Beyond T2 with three-electron density matrices: HGeP with Ge–H at 3.1 Å, (8e, 8o)

The model geometry is linear, with these bond lengths in Å: Ge–P 2.00; Ge–H 1.53. From there Ge–H is set to 3.1 Å, the pieces moving rigidly. H is the Coulomb Hamiltonian of 8 electrons in the 8 natural orbitals of a ¹A₁ CASSCF/def2-SVP solution, with 20 inner orbitals (11 a₁, 1 a₂, 4 b₁, 4 b₂) kept full. This finite model is defined by its integrals in double precision, and its lower bounds say nothing about the continuum.

Orbitals (C2v labels; main atomic weights):
1 (a₁): σ(Ge–P); Ge 4s 51%, P 3p 27%
2 (b₁), 3 (b₂): π(Ge–P); P 3p 61%, Ge 4p 38%
4 (a₁): σ(Ge–P, Ge–H); H 1s 48%, Ge 4p 27%
5 (a₁): σ*(Ge–H); H 1s 50%, Ge 4p 19%, P 3p 18%
6 (b₁), 7 (b₂): π*(Ge–P); Ge 4p 60%, P 3p 39%
8 (a₁): σ*(Ge–P); Ge 4p 34%, P 3p 30%, non-valence 15%

The determinant Φ with occupations |22220000⟩ lies at −2416.0598 hartree. E is H's lowest singlet eigenvalue, in millihartree (mEh) from there, and −E will be called the correlation energy. How much of the gap that the two-electron conditions leave do the four three-electron conditions close, and which of them matter?

Energy bounds are rounded outwards (lower ones down, upper ones up). The gaps and percentages that follow come from the printed numbers, except the last sentence's shares, which are rounded to add up to 100%.

⟨H⟩ is linear in the one- and two-electron density matrices (the moments), so its minimum under conditions that every state obeys is a lower bound, here certified in interval arithmetic. The minimizing moments are called the optimum. With annihilators a, occupations n = a†a and their total N, ⟨B†B⟩ ≥ 0 for any linear combination B of monomials aa (D), a†a† (Q) or a†a (G). For aaa (T1) or a†aa (T2), the three-electron terms cancel in ⟨B†B + BB†⟩ ≥ 0. The moments are spin-invariant, and obey the sum rules ⟨X(N − 8)⟩ = ⟨XS_z⟩ = 0 for X = 1 or a†a.

Full CI (492 ¹A₁ functions) gives a state Ψ with the leading weights |22220000⟩ 0.627, |22202000⟩ 0.258, |21120110⟩ 0.014, |20220200⟩ 0.013, |22020020⟩ 0.013, |11221100⟩ 0.0081. Another singlet lies only about 32 mEh higher, so an optimum may resemble a mixture of states more than Ψ. Ψ proves E ≤ −190.385 and is numerically exact, so a lower bound's gap to that is its own slack. With two-electron moments alone:
conditions | E ≥ | gap | gap over −E | seconds
DQG | −214.5 | 24.115 | 13% | 0.6
DQG+T1 | −201.86 | 11.475 | 6.0% | 1.2
DQG+T1+T2 | −192.041 | 1.656 | 0.87% | 5.2

T1 and T2 each ask only that a sum of two squares be positive. With three-electron moments as further unknowns, each square can be held positive alone: ⟨B†B⟩ ≥ 0 for B of type aaa (D3) and a†a†a† (Q3), which add up to T1, and a†aa (E3) and a†a†a (F3), which add up to T2. The sum rules, now also with X = a†a†aa, tie the 56 electron triples to the 28 pairs. The unknowns grow from 352 to 4,488, and the new conditions are matrices of these sizes, by spatial symmetry.
operators | a₁ | a₂ | b₁ | b₂
D3, Q3, spin 1/2 | 52 | 32 | 42 | 42
D3, Q3, spin 3/2 | 12 | 16 | 14 | 14
E3, F3, spin 1/2 | 160 | 96 | 128 | 128
E3, F3, spin 3/2 | 64 | 48 | 56 | 56

Each line below adds some of them to DQG+T1+T2. An eigenvalue is the least value of a condition's mean square over B with coefficients of norm 1, and the last column has those below −10⁻⁵ of the conditions left out, at the optimum found. That optimum is uncertified. Its three-electron moments do not enter ⟨H⟩ and need not be unique, so one violated inequality can sometimes be mended at no cost, even where the whole condition cannot.
added | E ≥ | gap over −E | share of the DQG+T1+T2 gap closed | seconds | eigenvalues
D3 and Q3 | −192.031 | 0.86% | 0.6% | 146 | E3 −0.014, F3 −0.015
E3 | −191.124 | 0.39% | 55% | 137 | D3 −0.00008, Q3 −0.0023, F3 −0.0057
F3 | −191.073 | 0.36% | 58% | 105 | D3 −0.0012, Q3 −0.00009, E3 −0.0027
E3 and F3 | −190.662 | 0.15% | 83% | 115 | D3 −0.00008, Q3 −0.00013
all four | −190.658 | 0.14% | 84% | 130 | –

With D3 and Q3, the optimum violates F3, for example on orbitals 1 [σ(Ge–P)], 2 [π(Ge–P)], 5 [σ*(Ge–H)] and 6 [π*(Ge–P)]. Take B₁ = a†₅↑a†₆↑a₁↓ and B₂ = a†₂↑a†₅↑a₅↓.
rounded mean of | Ψ | optimum
B₁†B₁ = n₁↓(1−n₅↑)(1−n₆↑) = n₁↓ − n₁↓n₅↑ − n₁↓n₆↑ + n₁↓n₅↑n₆↑ | 0.6546 | 0.6501
B₂†B₂ = (1−n₂↑)(1−n₅↑)n₅↓ | 0.0042 | 0.0029
B₁†B₂ = (1−n₅↑)a†₁↓a†₂↑a₆↑a₅↓ | 0.0453 | 0.0474
In the last column the cross term's size exceeds the Cauchy–Schwarz limit √(0.6501×0.0029) = 0.0434. For B = B₁ − 11B₂, ⟨B†B⟩ = 0.6501 + 121×0.0029 − 22×0.0474 = −0.0418, against 0.1662 in Ψ. T2 lets this pass, because the optimum's ⟨BB†⟩ is about 2.0, which makes up for it. Imposing this 2×2 block alone gains next to nothing.

With E3, the optimum violates F3, for example on orbitals 2, 3 [π(Ge–P)] and 6, 7 [π*(Ge–P)]. Take B₁ = a†₆↑a†₇↑a₃↓, B₂ = a†₂↑a†₇↑a₇↓ and B₃ = a†₂↑a†₃↑a₃↓.
rounded mean of | Ψ | optimum
B₁†B₁ = n₃↓(1−n₆↑)(1−n₇↑) = n₃↓ − n₃↓n₆↑ − n₃↓n₇↑ + n₃↓n₆↑n₇↑ | 0.90420 | 0.90131
B₂†B₂ = (1−n₂↑)(1−n₇↑)n₇↓ | 0.00771 | 0.00776
B₃†B₃ = (1−n₂↑)(1−n₃↑)n₃↓ | 0.00265 | 0.00240
B₁†B₂ = −(1−n₇↑)a†₂↑a†₃↓a₇↓a₆↑ | 0.07982 | 0.08012
B₁†B₃ = n₃↓a†₂↑a†₃↑a₇↑a₆↑ | −0.04064 | −0.04062
B₂†B₃ = (1−n₂↑)a†₃↑a†₇↓a₇↑a₃↓ | −0.00418 | −0.00435
For B = B₁ − 20B₂ − 21B₃, the last column gives ⟨B†B⟩ = 0.90131 + 400×0.00776 + 441×0.00240 − 40×0.08012 + 42×0.04062 − 840×0.00435 = −0.08905, against 0.15973 in Ψ. T2 lets this pass, because the optimum's ⟨BB†⟩ is about 3.6, which makes up for it. Imposing this 3×3 block alone gains next to nothing.

The optima can be compared with Ψ. In this selection, n with no arrow counts both spins, and S is an orbital's spin.
rounded mean of | Ψ | all four | DQG+T1+T2 | DQG
n₁ | 1.943 | 1.942 | 1.940 | 1.926
n₂, n₃ | 1.915 | 1.913 | 1.908 | 1.815
n₄ | 1.416 | 1.417 | 1.416 | 1.457
n₅ | 0.604 | 0.605 | 0.609 | 0.734
n₆, n₇ | 0.092 | 0.093 | 0.098 | 0.108
n₈ | 0.023 | 0.023 | 0.024 | 0.037
a†₅↑a†₅↓a₄↓a₄↑ | −0.435 | −0.434 | −0.431 | −0.362
a†₆↑a†₆↓a₂↓a₂↑ | −0.143 | −0.143 | −0.145 | −0.150
a†₆↑a†₆↓a₁↓a₁↑ | −0.058 | −0.059 | −0.060 | −0.111
S₂·S₆ | −0.020 | −0.020 | −0.018 | −0.017
S₁·S₅ | −0.014 | −0.014 | −0.014 | −0.006

So −190.658 ≤ E ≤ −190.385. The three-electron conditions divide the gap by about 1.656/0.273 = 6.1, for 25 times the run time. What is left is the sum of the certificate's squares in Ψ. In the one found, before rounding, F3 holds 54%, E3 holds 43% and the others 3%.